Delsarte–Yudin bounds for 45 axes on ℝP² with the Riesz repulsion 1/√r

N = 45 undirected axes in ℝ³ act as classical particles. Two at an angle θ have the distance r = sin θ. The energy E sums 1/√r over all 990 pairs, and E₀ is its minimum.

Bounds are rounded outwards (lower ones down, upper ones up). Gaps come from the printed bounds, and shares of the gap are rounded so that they add up.

With t = cos²θ, a pair has f(t) = 1/(1 − t)^(1/4). The zonal polynomials of ℝP² are P₁ = (3t − 1)/2, P₂ = (35t² − 30t + 3)/8, P₃ = (231t³ − 315t² + 105t − 5)/16, P₄ = (6435t⁴ − 12012t³ + 6930t² − 1260t + 35)/128, P₅ = (46189t⁵ − 109395t⁴ + 90090t³ − 30030t² + 3465t − 63)/256, P₆ = (676039t⁶ − 1939938t⁵ + 2078505t⁴ − 1021020t³ + 225225t² − 18018t + 231)/1024, … By the addition theorem, each structure factor S_k = 1 + (2/45) Σ_pairs P_k(t) is a sum of squares. For h = Σ c_k P_k,
E = 1012.5 c₀ − 22.5 h(1) + Σ_pairs (f − h) + 22.5 Σ_(k≥1) c_k S_k,
so E₀ ≥ 1012.5 c₀ − 22.5 h(1) if h ≤ f and c₁, c₂, … ≥ 0.

Where should h touch f? The uniform moments are ⟨t^j⟩ = 1/3, 1/5, 1/7, 1/9, 1/11, 1/13, 1/15, 1/17, … If S₁ to S_m vanished, a particle's 44 partners would have Σ t^j = 45⟨t^j⟩ − 1 = 14, 8, 38/7, 4, 34/11, 32/13, 2, 28/17, … up to j = m. Rule m, the Gauss or Radau quadrature for these sums, puts w partners at each root t of a polynomial. As f's derivatives are nonnegative, its Hermite interpolant there is an h ≤ f. Each has c_k ≥ 0, and proves E₀ ≥ 22.5 Σ w f. The last column is the rule's own 1 + Σ w P_(m+1)(t), which no real configuration can make negative. All entries are calculated from the unrounded t and w.
m | polynomial | t (w) | f(t) | lower bound | S_(m+1)
1 | 22t − 7 | 7/22 (44) | 1.100 | 1089.4 | −16
2 | t(7t − 4) | 0 (19.5), 4/7 (24.5) | 1.000, 1.236 | 1120.0 | −12
3 | 91t² − 74t + 7 | 0.109 (28.54), 0.704 (15.46) | 1.029, 1.356 | 1132.54 | −10
4 | t(147t² − 154t + 31) | 0 (12.39), 0.272 (20.88), 0.776 (10.73) | 1.000, 1.083, 1.453 | 1138.18 | −8.2
5 | 231t³ − 294t² + 91t − 4 | 0.052 (20.22), 0.404 (15.7), 0.816 (8.08) | 1.014, 1.138, 1.527 | 1140.74 | −6.2
6 | t(572t³ − 847t² + 350t − 35) | 0 (8.88), 0.147 (16.29), 0.496 (12.21), 0.837 (6.62) | 1.000, 1.041, 1.187, 1.574 | 1141.793 | −3.8
7 | 2431t⁴ − 4004t³ + 2002t² − 308t + 7 | 0.027 (14.74), 0.228 (13.14), 0.546 (10.12), 0.846 (6) | 1.007, 1.067, 1.218, 1.595 | 1142.097 | 0
The rule for m = 8 is the same. Rule 7 has S₉ = 10, S₁₀ = −3.1, S₁₁ = −0.18, S₁₂ = 0.32, S₁₃ = 0.56.

For an explicit h of degree 5, round the nodes to 0.05, 0.05, 0.4, 0.4, 0.8, 0.8 (doubled where h is tangent). Calculated unrounded and shown to 5 decimals, f's divided differences are
order 0: 1.01291, 1.01291, 1.13622, 1.13622, 1.49535, 1.49535
order 1: 0.26655, 0.35232, 0.47342, 0.89782, 1.86919
order 2: 0.24506, 0.346, 1.061, 2.42841
order 3: 0.28841, 0.95333, 3.41852
order 4: 0.88655, 3.28693
order 5: 3.2005
h = 1.01291 + 0.26655(t − 0.05) + 0.24506(t − 0.05)² + 0.28841(t − 0.05)²(t − 0.4) + 0.88655(t − 0.05)²(t − 0.4)² + 3.2005(t − 0.05)²(t − 0.4)²(t − 0.8)
= 0.99923 + 0.28572t − 0.36267t² + 2.57099t³ − 4.55429t⁴ + 3.2005t⁵
= 1.17414 + 0.48646 P₁ + 0.26403 P₂ + 0.13692 P₃ + 0.06019 P₄ + 0.01774 P₅.
Here f − h = (t − 0.05)²(t − 0.4)²(t − 0.8)² f⁽⁶⁾(ξ)/720 ≥ 0, h(1) = 2.13948 and E₀ ≥ 1140.6.

Rule 7 violates S₁₀ ≥ 0. Linear programs go further, with h ≤ f proved in interval arithmetic.
degree | k > 7 held at S_k ≈ 0 | nearest shells t (w) with w ≥ 0.01, uncertified | lower bound | next S_k ≤ −0.002 (k ≤ 24) | seconds
10 | 10 | 0.24 (12.44), 0.55 (9.9), 0.846 (5.96) | 1142.110 | S₁₁ = −3.5 | 0.05
11 | 10, 11 | 0.281 (8.7), 0.557 (9.41), 0.847 (5.9) | 1142.127 | S₁₂ = −3.3 | 0.05
12 | 10, 11, 12 | 0.383 (4.23), 0.57 (8.31), 0.847 (5.83) | 1142.144 | S₁₃ = −2.6 | 0.06
13 | 10, 11, 12, 13 | 0.462 (4.82), 0.59 (6.31), 0.848 (5.77) | 1142.155 | S₁₄ = −1.4 | 0.08
24 | 10, 11, 12, 13, 14, 17, 20, 21, 22 | 0.495 (5.81), 0.605 (4.74), 0.848 (5.75) | 1142.160 | – | 0.1

The best of 1000 numerical descents has, numerically, the point group D5d and 7 kinds of site, with t from 0.002 to 0.879. Its verified energy gives 1142.160 ≤ E₀ ≤ 1142.290. Random positions average 1186.16, so the correlation energy (the amount that the upper bound saves) is 43.87. Relative to the correlation energy, the gap is 121% at degree 1, 51% at 2, 22% at 3, 9.4% at 4, 3.5% at 5, 1.1% at 6, 0.44% at 7, 0.41% at 10, 0.37% at 11, 0.33% at 12, 0.31% at 13 and 0.30% at 24.

Of the remaining gap of 0.130, Σ (f − h) supplies 46.3% (all shares are uncertified, and from unrounded values). Here the trial's pairs are assigned to the relaxed optimum's nearest shell in t, for the first 7 of 9:
r | partners, relaxed | partners, trial | share of gap
0.389 | 5.75 | 5.78 | 43.9%
0.629 | 4.74 | 5.56 | 2.1%
0.711 | 5.81 | 5.33 | 0.3%
0.848 | 3.53 | 2.89 | under 0.1%
0.874 | 5.64 | 6.89 | under 0.1%
0.925 | 4.69 | 4 | under 0.1%
0.976 | 5.17 | 3.78 | under 0.1%
The S_k supply 53.7%, with 19.9% from those that the next table leaves out. Forbidding P_k at degree 24 adds the last column to the relative gap. A 0 means zero within the solvers' tolerance.
k | c_k | relaxed S_k | trial S_k | share of gap | loss
1 | 0.511 | 0 | 1.9×10⁻⁵ | 0.2% | 303%
2 | 0.301 | 0 | 0.00029 | 1.5% | 102%
5 | 0.0480 | 0 | 0.013 | 11.2% | 7.2%
6 | 0.0188 | 0 | 0.032 | 10.6% | 2.6%
7 | 0.00465 | 0 | 0.081 | 6.6% | 0.74%
8 | 0 | 1.4 | 1.7 | 0% | 0
9 | 0 | 6.1 | 5.2 | 0% | 0
10 | 0.00113 | 0 | 0.19 | 3.7% | 0.076%

No slack term can exceed the gap, so a ground state has every r ≥ 0.21 (by interval bounds on the last f − h; the trial's least is 0.348) and S₁ ≤ 0.130/(22.5c₁) ≤ 0.012.